Is Seidl's plan optimal for three particles with a Lorentzian repulsion?

On a continuous line, the unit cells from x = 0 to 7 have constant densities ρ = A 0.2, B 0.35, C 0.75, D 0.4, E 0.25, F 0.3, G 0.75. Pairs at distance d repel with w = 12.25/(d² + 12.25). V is the least mean repulsion of any plan, a joint distribution of the 3 positions with density ρ.

Bounds on V are rounded outwards (lower ones down, upper ones up), and percentages come from the printed numbers. Numbers after “at least” are rounded down, and those after “within” up, as is the constant κ.

With ∫xρ = 11.55 and ∫x²ρ = 56.500, the mean d² of a pair is at most (56.500 − 133.403/3) ≈ 12.03, which would need a fixed centre of mass. As w is falling and convex in d², V ≥ 1.513.

The running totals of ρ are 0.2, 0.55, 1.3, 1.7, 1.95, 2.25, 3. Seidl's plan puts particles where they reach t, t + 1 and t + 2, for t uniform in (0, 1), moving linearly through
t | positions | repulsion, at the unrounded positions
0 | 0, 2.6, 5.17 | 1.609
0.2 | 1, 2.87, 5.83 | 1.704
0.25 | 1.14, 2.93, 6 | 1.700
0.3 | 1.29, 3, 6.07 | 1.721
0.55 | 2, 3.63, 6.4 | 1.824
0.7 | 2.2, 4, 6.6 | 1.823
0.95 | 2.53, 5, 6.93 | 1.822
1 | 2.6, 5.17, 7 | 1.823
Integrating over t gives V ≤ 1.764791. The plan would be optimal if w were convex in d, but w is concave below d ≈ 2.02. The tangent at d = 3.5 stays under w down to 0, and using it on that stretch makes w convex and gives V ≥ 1.707867. The two differ because neighbours come within 1.63.

A plan on cell centres becomes a continuous one, with the same distances, when all particles slide together across their cells. This one gives V ≤ 1.774:
probability | cells | d | repulsion, rounded
0.2 | ADF | 3, 5, 2 | 0.576 + 0.329 + 0.754 = 1.659
0.05 | BDG | 2, 5, 3 | 0.754 + 0.329 + 0.576 = 1.659
0.25 | BEG | 3, 5, 2 | 0.576 + 0.329 + 0.754 = 1.659
0.05 | BFF | 4, 4, 0 | 0.434 + 0.434 + 1.000 = 1.868
0.3 | CCG | 0, 4, 4 | 1.000 + 0.434 + 0.434 = 1.868
0.15 | CDG | 1, 4, 3 | 0.925 + 0.434 + 0.576 = 1.935

For a lower bound, take any plan and round each coordinate up or down at random, independently and without bias, to a mesh of spacing h. That adds a variance of h²/6 on average, so if w″ ≤ κ the repulsion rises by at most κh²/6 for each pair, or κh²/2 in all. Here w″ peaks at d² = 12.25, and κ = 0.0409 suffices. Whatever the plan, each cell's weight goes equally to its ends, giving node occupations m. So for any potential u on the nodes, the rounded plan costs at least the mesh bound, Σmu + min(repulsion − Σu), minimized over all their configurations. For h = 1, with an optimal u rounded:
x = 0, 1, 2, 3, 4, 5, 6, 7: m = 0.1, 0.275, 0.55, 0.575, 0.325, 0.275, 0.525, 0.375; u = 0, 0.252, 0.528, 0.736, 0.736, 0.736, 0.528, 0.252
Rounded down, Σmu is 1.5962 and the minimum is 0.1426, with particles at 2, 3 and 6.

Finer meshes, with upper bounds from sliding plans across cells of side h (the best of which stands for V in gap/V), give
h | nodes | mesh bound | κh²/2, rounded up | V ≥ | V ≤ | gap/V | time
1 | 8 | 1.738 | 0.021 | 1.717 | 1.774 | 3.3% | 0.01 s
1/2 | 15 | 1.7481 | 0.0052 | 1.7429 | 1.7571 | 0.81% | 0.01 s
1/4 | 29 | 1.7501 | 0.0013 | 1.7488 | 1.7523 | 0.20% | 0.02 s
1/8 | 57 | 1.75064 | 0.00032 | 1.75032 | 1.75119 | 0.050% | 0.06 s
1/16 | 113 | 1.750758 | 0.000080 | 1.750678 | 1.750909 | 0.013% | 0.3 s
1/32 | 225 | 1.750800 | 0.000020 | 1.750780 | 1.750837 | 0.0033% | 2 s

In the finest mesh plan, particles can coincide, and the centre of mass has variance 0.21, against 0.41 in Seidl's. A particle's mean distance to its nearest neighbour, by its cell, is (uncertified)
cell | A | B | C | D | E | F | G
Seidl's plan | 2.23 | 1.70 | 2.06 | 1.69 | 2.03 | 2.66 | 2.60
mesh plan | 2.69 | 2.55 | 0.92 | 2.40 | 2.08 | 1.59 | 2.91

The best of these bounds are 1.750780 ≤ V ≤ 1.750837, so Seidl's plan is too high by at least 0.79%. Changing the range in w = s/(d² + s), and taking the better of the mesh h = 1/16 and the bounds from Seidl's plan:
s | V ≥ | V ≤ | Seidl's plan | which is
1 | 0.3896 | 0.3897 | 0.3897 | optimal, as the tangent at d = 1 leaves w unchanged at all its distances
4 | 1.04360 | 1.04388 | 1.04388 | within 0.027%, but not proved optimal
30.25 | 2.2482 | 2.2484 | 2.2846 | too high by at least 1.6%
110.25 | 2.7202 | 2.7203 | 2.7433 | too high by at least 0.84%